Four protons and five neutrons in the 0g9/2 shell with a repulsion in J = 9 pairs alone: bounds on the lowest I = 29/2, T = 1/2 level

Four protons and five neutrons occupy one j = 9/2 orbit, a finite basis of 20 states. In MeV,
H = n₉,
where n_J counts the pairs of angular momentum J = 0, …, 9 (isospin 1 for even J, 0 for odd). The lowest level thus has as few J = 9 pairs as its quantum numbers permit. Bound E, the lowest of the 53 levels with total spin I = 29/2 and isospin T = 1/2.

After allowing for any numerical error, bounds are rounded outwards (lower ones down, upper ones up), and the certificate's collected terms down. Gaps and percentages come from the printed numbers.

⟨H⟩ depends only on the mean n_J ≥ 0, so minimizing it under any conditions that every state obeys bounds E from below. There are 9·8/2 = 36 pairs, so E ≥ 36·0 = 0. Written as a sum over pairs, T² fixes Y = n₀ + n₂ + n₄ + n₆ + n₈ at T(T + 1)/2 + 3·9·7/8 = 24. Likewise I² fixes X = 2 n₁ + 6 n₂ + 12 n₃ + 20 n₄ + 30 n₅ + 42 n₆ + 56 n₇ + 72 n₈ + 90 n₉ at I(I + 1) + 9·7·j(j + 1) = 899/4 + 6237/4 = 1784. These sum rules still give 0.00, at n₆ = 308/15, n₇ = 12 and n₈ = 52/15.

The square of the rank-k multipole operator (k = 2, …, 9) can't be negative. Recoupled into pairs, it is G_k = 9 + 2 Σ R_k(J) n_J ≥ 0, with R_k(J) = −10(−1)^J{9/2 9/2 J; 9/2 9/2 k} (a 6j symbol). The isovector one (k ≥ 1) is G′_k = 27 + 2 (Σ_(J even) − 3 Σ_(J odd)) R_k(J) n_J ≥ 0. The SO(5) quasi-spin Casimir gives n₀ = [(9 − v)(17 − v)/4 + t(t + 1) − 3/4]/10 at seniority v and reduced isospin t. State counting allows (v, t) = (5, 3/2), (5, 1/2), (7, 3/2), (7, 1/2) and (9, 1/2), with n₀ = 3/2, 6/5, 4/5, 1/2 and 0, so n₀ ≤ 3/2.

Of these 18 inequalities the minimum violates five. Each step imposes the violated one that raises the bound most. Only the closest runners-up are named, and bounds come from the unrounded minima.
1. G₂ = 9 + (66 n₀ + 58 n₁ + 43 n₂ + 23 n₃ + n₄ − 19 n₅ − 32 n₆ − 32 n₇ − 12 n₈ + 36 n₉)/33 is −23.8 there. Imposing G₂ ≥ 0 gains nothing, but moves the minimum to n₀ ≈ 6.24, n₆ ≈ 5.57, n₇ = 12 and n₈ ≈ 12.20.
2. G₃ = 9 − (6006 n₀ + 4550 n₁ + 2093 n₂ − 555 n₃ − 2429 n₄ − 2709 n₅ − 1120 n₆ + 1568 n₇ + 2940 n₈ − 1764 n₉)/3003 is −19.6 there. Imposing G₃ ≥ 0 gains nothing, but moves the minimum to n₃ ≈ 4.20, n₄ ≈ 5.50, n₅ ≈ 5.59, n₇ ≈ 2.21 and n₈ ≈ 18.50.
3. G₄ = 9 + (2574 n₀ + 1534 n₁ + 39 n₂ − 1041 n₃ − 1051 n₄ − 51 n₅ + 984 n₆ + 664 n₇ − 1116 n₈ + 324 n₉)/1287 is −14.0 there. Imposing G₄ ≥ 0 gives E ≥ 0.86, at n₀ ≈ 2.62, n₄ ≈ 1.65, n₅ ≈ 11.14, n₆ ≈ 2.72, n₈ ≈ 17.01 and n₉ ≈ 0.865. In its place, G′₃ (which was −0.66) would give 0.02.
4. G₅ = 9 − (858 n₀ + 338 n₁ − 247 n₂ − 387 n₃ − 17 n₄ + 339 n₅ + 104 n₆ − 376 n₇ + 204 n₈ − 36 n₉)/429 is −13.7 there. Imposing G₅ ≥ 0 gives E ≥ 1.26, at n₁ ≈ 1.46, n₃ ≈ 5.00, n₅ ≈ 4.07, n₆ = 8.488, n₇ ≈ 0.212, n₈ ≈ 15.51 and n₉ ≈ 1.26. In its place, G′₇ (which was −11) would give 1.00.
5. G₆ = 9 + (858 n₀ + 130 n₁ − 416 n₂ − 160 n₃ + 328 n₄ + 104 n₅ − 365 n₆ + 247 n₇ − 75 n₈ + 9 n₉)/429 is −1.22 there. Imposing G₆ ≥ 0 gives E ≥ 1.27, at n₀ ≈ 0.4720, n₁ ≈ 0.8232, n₃ ≈ 5.177, n₅ ≈ 4.217, n₆ ≈ 8.120, n₇ ≈ 0.5047, n₈ ≈ 15.408 and n₉ ≈ 1.278. In its place, G′₂ (which was −1.5) would give 1.26.
Now all 18 hold. For a certificate, subtract the conditions with rounded multipliers, collect terms, and give all 36 pairs the lowest coefficient:
H ≥ H − 0.2578 G₂ − 0.1944 G₃ − 0.1071 G₄ − 0.04182 G₅ − 0.0117 G₆ + 0.005039 (Y − 24) − 0.009439 (X − 1784)
≥ 11.2028 − 0.2758 n₀ − 0.2757 n₁ − 0.2681 n₂ − 0.2757 n₃ − 0.2720 n₄ − 0.2757 n₅ − 0.2758 n₆ − 0.2758 n₇ − 0.2758 n₈ − 0.2757 n₉
≥ 11.2028 − 36·0.2758 ≥ 1.27.
Leaving out one group at a time, the linear program falls to 0.00 without the even-rank G_k and to 0.00 without the odd-rank G_k, and can spare seniority or the G′_k.

Trial states in this sector bound E from above. One of greatest G₂, with n_J ≈ 0.80, 0.75, 3.65, 1.50, 4.57, 1.40, 4.78, 2.26, 10.19, 6.09, gives E ≤ 6.09. The best I = 29/2, T = 1/2 vector in 313 determinants (0.1 s), with n_J ≈ 0.23, 0.99, 1.55, 2.12, 3.57, 2.69, 6.58, 3.20, 12.07, 3.01, gives E ≤ 3.02. The best vector's excess of 1.75 MeV over 1.27 comes from the certificate's terms (multiplier times value in the unrounded state), led by 0.2578·2.67 for G₂ (39%), 0.1944·2.41 for G₃ (27%), 0.1071·2.93 for G₄ (18%), 0.04182·4.31 for G₅ (10%) and 0.0117·5.03 for G₆ (3%).

For O of the form a†a†a† (T1) or a†a†a (T2), the three-body terms of O†O + OO† ≥ 0 cancel, which leaves 49 matrix conditions on the n_J, of size ≤ 10. Step 5 violates 28, above all T2 at rank 5/2 and isospin 1/2. That one implies 21 n₀ + 15 n₁ + 11 n₂ + 19 n₃ + 74 n₄ + 5 n₅ − 29 n₆ + 45 n₇ − 17 n₈ + 16 n₉ ≥ 0, where step 5 has −313, and this cut alone gives 1.35. With all 49, a minimum (uncertified) has n_J ≈ 0.005, 1.49, 0.82, 2.45, 3.19, 2.82, 7.00, 3.02, 12.99, 2.22.
conditions | E ≥ | gap | time
sum rules | 0.00 | 267% | <1 ms
linear program | 1.27 | 155% | 5 ms
+ T1 | 1.43 | 141% | 30 ms
+ T2 | 2.21 | 72% | 90 ms
Gaps to the upper bound are shares of the 1.13 MeV of binding below 4.15, the mean energy of all T = 1/2 states. So 2.21 ≤ E ≤ 3.02 MeV, with the lower bound from the T2 row, whose own certificate isn't printed.

For 9 nucleons and I = 29/2, each isospin has its own value of Y, and so its own two lower bounds and upper bound:
T | levels | linear program | + T1, T2 | E ≤
1/2 | 53 | 1.27 | 2.21 | 3.02
3/2 | 35 | 1.27 | 2.15 | 2.66
5/2 | 7 | 1.26 | 2.04 | 2.84
The best trial state has T = 3/2, but these figures don't exclude T = 1/2 or 5/2 as the lowest.